Low levels of a linear potential with an exponential centre in two dimensions, bounded by tangent power laws

In the continuum in two dimensions, H = −∇² + V(r) (ħ = 1, mass ½), with V(r) = r − 10e^(−3r). A level (n,ℓ) has n radial nodes and angular momentum ℓ. Bound (0,0), (0,1), (1,0), (0,3), (2,0), (1,2), (0,4), (2,1) and (3,0), with errors relative to each level's kinetic energy.

Bounds are rounded outwards (lower ones down, upper ones up). Errors and gaps come from the printed numbers.

Here V′ = 1 + 30e^(−3r) is positive, and V″ = −90e^(−3r). If V is a convex function of h(r), each tangent c + a h lies below V and bounds every level from below, by min–max. Concavity gives upper bounds. Any contact radius t is valid. The tables round the best t, and give the tangent's a and c, the level in the potential a h, and the bound that results. Errors are measured from the middle of the node count's intervals, in the last table.

For h = −1/r, rV″ + 2V′ = 2 + (60 − 90r)e^(−3r) is positive, so V is convex in h. Then a = t² + 30t²e^(−3t) and c = 2t + (30t − 10)e^(−3t). The Coulomb levels give E ≥ c − 0.25a²/N², with N = n + ℓ + 0.5. This is best where t³V′ = t³ + 30t³e^(−3t) equals 2N².
level | N | t | a | c | level of a h | lower | error
(0,0) | 0.5 | 0.35 | 1.4085 | 0.875 | −1.984 | −1.11 | 82%
(0,1) | 1.5 | 1.5 | 3.000 | 3.389 | −1.000 | 2.38 | 22%
(1,0) | 1.5 | 1.5 | 3.000 | 3.389 | −1.000 | 2.38 | 62%
(0,3) | 3.5 | 2.9 | 8.452 | 5.813 | −1.458 | 4.35 | 19%
(2,0) | 2.5 | 2.3 | 5.450 | 4.659 | −1.188 | 3.47 | 76%
(1,2) | 3.5 | 2.9 | 8.452 | 5.813 | −1.458 | 4.35 | 47%
(0,4) | 4.5 | 3.4 | 11.573 | 6.8034 | −1.6535 | 5.14 | 16%
(2,1) | 3.5 | 2.9 | 8.452 | 5.813 | −1.458 | 4.35 | 66%
(3,0) | 3.5 | 2.9 | 8.452 | 5.813 | −1.458 | 4.35 | 84%

For h = r², rV″ − V′ = (−30 − 90r)e^(−3r) − 1 is negative, so V is concave in h. Then a = 0.5/t + 15e^(−3t)/t and c = 0.5t − 5(2 + 3t)e^(−3t). The oscillator gives E ≤ c + M√a, with M = 4n + 2ℓ + 2. This is best where t³V′ = t³ + 30t³e^(−3t) equals 0.5M².
level | M | t | a | c | level of a h | upper | error
(0,0) | 2 | 0.83 | 2.101 | −1.446 | 2.899 | 1.46 | 81%
(0,1) | 4 | 1.94 | 0.2807 | 0.854 | 2.119 | 2.98 | 28%
(1,0) | 6 | 2.6 | 0.1947 | 1.280 | 2.647 | 3.93 | 53%
(0,3) | 8 | 3.2 | 0.156567 | 1.596 | 3.165 | 4.77 | 7.8%
(2,0) | 10 | 3.7 | 0.1352 | 1.849 | 3.677 | 5.53 | 37%
(1,2) | 10 | 3.7 | 0.1352 | 1.849 | 3.677 | 5.53 | 18%
(0,4) | 10 | 3.7 | 0.135196 | 1.8490 | 3.6769 | 5.526 | 5.5%
(2,1) | 12 | 4.2 | 0.1191 | 2.100 | 4.141 | 6.25 | 26%
(3,0) | 14 | 4.6 | 0.1087 | 2.300 | 4.616 | 6.92 | 31%

For h = r, V″ = −90e^(−3r) is negative, so V is concave in h. Then a = 1 + 30e^(−3t) and c = (−10 − 30t)e^(−3t). By scaling, E ≤ c + ε a^(2/3), where ε is a node-count bound for −∇² + r.
level | ε | t | a | c | level of a h | upper | error
(0,0) | 1.7373 | 0.68 | 4.901 | −3.953 | 5.013 | 1.06 | 56%
(0,1) | 2.8721 | 1.84 | 1.120 | −0.261 | 3.098 | 2.84 | 16%
(1,0) | 3.6703 | 2.4 | 1.0224 | −0.061 | 3.725 | 3.67 | 34%
(0,3) | 4.6582 | 3.1 | 1.00274 | −0.00942 | 4.66671 | 4.6573 | 0.59%
(2,0) | 5.1698 | 3.4 | 1.0011 | −0.004 | 5.174 | 5.17 | 18%
(1,2) | 5.263 | 3.5 | 1.00083 | −0.0032 | 5.2659 | 5.263 | 2.8%
(0,4) | 5.4291 | 3.6 | 1.000612 | −0.002407 | 5.431315 | 5.4290 | 0.15%
(2,1) | 5.8672 | 3.9 | 1.0002 | −0.001 | 5.868 | 5.87 | 7.5%
(3,0) | 6.4741 | 4.3 | 1.000 | −0.0003 | 6.474 | 6.48 | 12%

A validated node count gives the true levels. They are shown with the gap between the best bounds above, the uncertified kinetic energy and mean radius, and the local power 1 + rV″/V′ there:
level | E between | envelope gap | ⟨T⟩ | ⟨r⟩ | power
(0,0) | 0.181 and 0.182 | 138% | 1.57 | 0.723 | −0.68
(0,1) | 2.646 and 2.647 | 38% | 1.21 | 1.72 | 0.24
(1,0) | 3.212 and 3.213 | 96% | 1.35 | 2.26 | 0.78
(0,3) | 4.64797 and 4.64798 | 20% | 1.57 | 3.09 | 0.97
(2,0) | 4.851 and 4.852 | 94% | 1.81 | 3.32 | 0.99
(1,2) | 5.2113 and 5.2114 | 50% | 1.82 | 3.45 | 0.99
(0,4) | 5.42627 and 5.42629 | 16% | 1.82 | 3.61 | 0.99
(2,1) | 5.714 and 5.715 | 73% | 2.07 | 3.81 | 1.00
(3,0) | 6.220 and 6.221 | 96% | 2.23 | 4.22 | 1.00

Of the eight steps between these levels in order of energy, the envelopes prove (0,0) < (0,1) and (1,0) < (0,3).